An infinite trigonal-prismatic (1H) layer of CaI₂, with a cell of 8.4 bohr and model ions

The sheet has two axes of 8.4 bohr at 120°, and each cell holds Ca at (0, 0, 0) and I at (1/3, 2/3, 3.6), (1/3, 2/3, −3.6), given as two fractions of those axes and a height z in bohr. The atoms are clamped model ions, with Z = 2, r_c = 1.75 for Ca, and Z = 7, r_c = 1 for I. They repel as point charges, and attract an electron by −Z[erf(2r/r_c + 2) + erf(2r/r_c − 2)]/2r. Electrons, N = 16 per cell, move in all of three-dimensional space with kinetic energy p²/2 and repulsion 1/r (atomic units). Bound the ground-state energy per cell, e, in the limit of large periodic supercells.

Bounds are rounded outwards (lower ones down, upper ones up). Gaps and percentages come from the printed numbers.

From below. Replace the repulsion by erf(r/s)/r with s = 1.7, which is smaller and has a positive Fourier transform. Its energy then lies above its tangent at any reference charge (Onsager). Neutralize each ion by Gaussian clouds ∝ exp(−r²/w²), with the charges Ca 2 (w = 3.9); I 7 (w = 1.9). The electrons become independent, and a cloud of charge q adds q erf(r/√(w² + s²))/r to its ion's potential, which makes it short-ranged:

r | 0.5 | 1 | 2 | 3 | 5
Ca | 0.44 | 0.30 | −0.16 | −0.20 | −0.039
I | 2.0 | −0.55 | −0.93 | −0.22 | −0.0078

The constants per cell are −N/(s√π) = −5.310 for the electrons' self-energy, −17.780 for the clouds', and 1.017 from the leftover repulsions Σqq′ erfc(d/√(w² + w′² + s²))/d between sites at distance d. They come from these pairs, at unrounded d:

pair | d | number per cell | energy
Ca–I | 6.040 | 6 | 0.929
I–I | 7.200 | 1 | 0.009
Ca–Ca | 8.400 | 3 | 0.057
I–I | 8.400 | 6 | 0.007
Ca–I | 10.35 | 6 | 0.014
others | – | – | 0.001

Neumann walls can only lower the levels, so cut space at a centred slab of thickness 18. Outside it the potential exceeds −0.0043, so nothing there lies below the Fermi level, −0.225. Each screened ion's potential is negative from the walls on, so adding its mirror images lowers the potential inside and makes it periodic. Those bands are certified with 2116 cosine and plane waves, where a Schur complement for the others costs 0.014, and on 100 k-points, where concavity in k costs 0.020. With both allowances they sum to at least −5.458, and the occupied ones, with all but the farthest waves' part of that complement, are:

band | parity | near k = 0 | sampled range | electrons | energy
1 | even in z | −0.604 | −0.604 to −0.595 | 2 | −1.196
2 | odd in z | −0.592 | −0.592 to −0.584 | 2 | −1.173
3 | even in z | −0.289 | −0.290 to −0.280 | 2 | −0.569
4 | even in z | −0.238 | −0.277 to −0.238 | 2 | −0.541
5 | odd in z | −0.234 | −0.273 to −0.234 | 2 | −0.520
6 | even in z | −0.238 | −0.270 to −0.238 | 2 | −0.503
7 | odd in z | −0.228 | −0.256 to −0.228 | 2 | −0.480
8 | odd in z | −0.228 | −0.232 to −0.225 | 2 | −0.455
The energies total −5.437. Concavity, the farthest waves and rounding take off another 0.021.

From above. Take Bloch orbitals that vanish on the walls (2007 waves, periodic parts frozen around each of 25 k-points). Confining the electric field to the slab can only raise its energy (Thomson), which bounds the electrostatics by an Ewald sum over mirror images, whose cores only repel. The freezing damps exchange at separation r by no more than a factor 1 − (r/20)², and what lies beyond is negative and dropped.

trial state | kinetic | ions and Hartree ≤ | exchange ≤ | e ≤ | time
unpolarized | 6.786 | −25.672 | −4.468 | −23.35 | 47 s

The lower bound depends on the clouds as follows, each with its own s. The sums list the three constants in the order above, and gaps are relative to the trial state's exchange energy.

clouds | s | constants + bands | e ≥ | gap to −23.35, over 4.468 | time
points (w = 0) | 2.6 | −3.472 − 22.134 + 0.015 − 4.932 | −30.53 | 161% | 7 s
Ca 2 (w = 3.9); I 7 (w = 1.9) | 1.7 | −5.310 − 17.780 + 1.017 − 5.458 | −27.54 | 94% | 7 s

At fixed clouds, s trades two losses, measured here in the best trial state: the dropped repulsion erfc(r/s)/r, mirror images included, and the energy of the density's fluctuations about its mean.

s | dropped repulsion | fluctuations | constants + bands | e ≥
0.77 | 0.413 | 7.62 | −11.723 − 20.186 + 0.788 − 1.134 | −32.26
1.2 | 0.994 | 3.80 | −7.523 − 19.188 + 0.869 − 2.520 | −28.37
1.7 | 1.95 | 2.03 | −5.310 − 17.780 + 1.017 − 5.458 | −27.54
2.1 | 2.88 | 1.35 | −4.299 − 16.595 + 1.183 − 8.296 | −28.01
2.5 | 3.90 | 0.944 | −3.611 − 15.438 + 1.407 − 11.291 | −28.94

The walls can also be moved in. The spreads are the electrons' uncertified rms z.

slab | potential outside ≥ | e ≥ (Neumann) | spread | e ≤ (Dirichlet) | spread
14 | −0.13 | −27.69 | 3.78 | −23.16 | 3.63
16 | −0.026 | −27.56 | 3.71 | −23.32 | 3.70
18 | −0.0043 | −27.54 | 3.69 | −23.35 | 3.72

So −27.54 ≤ e ≤ −23.35, a gap of 0.262 per electron. Per cell it is 94% of the trial exchange energy and 18% of the upper bound's size. Narrowing the slab to 14 costs 0.15 below and 0.19 above. At s = 1.7 the two losses make up 46.5% and 48.4% of the gap, and the band sum's allowances 0.8%, which leaves 4.3% for the rest.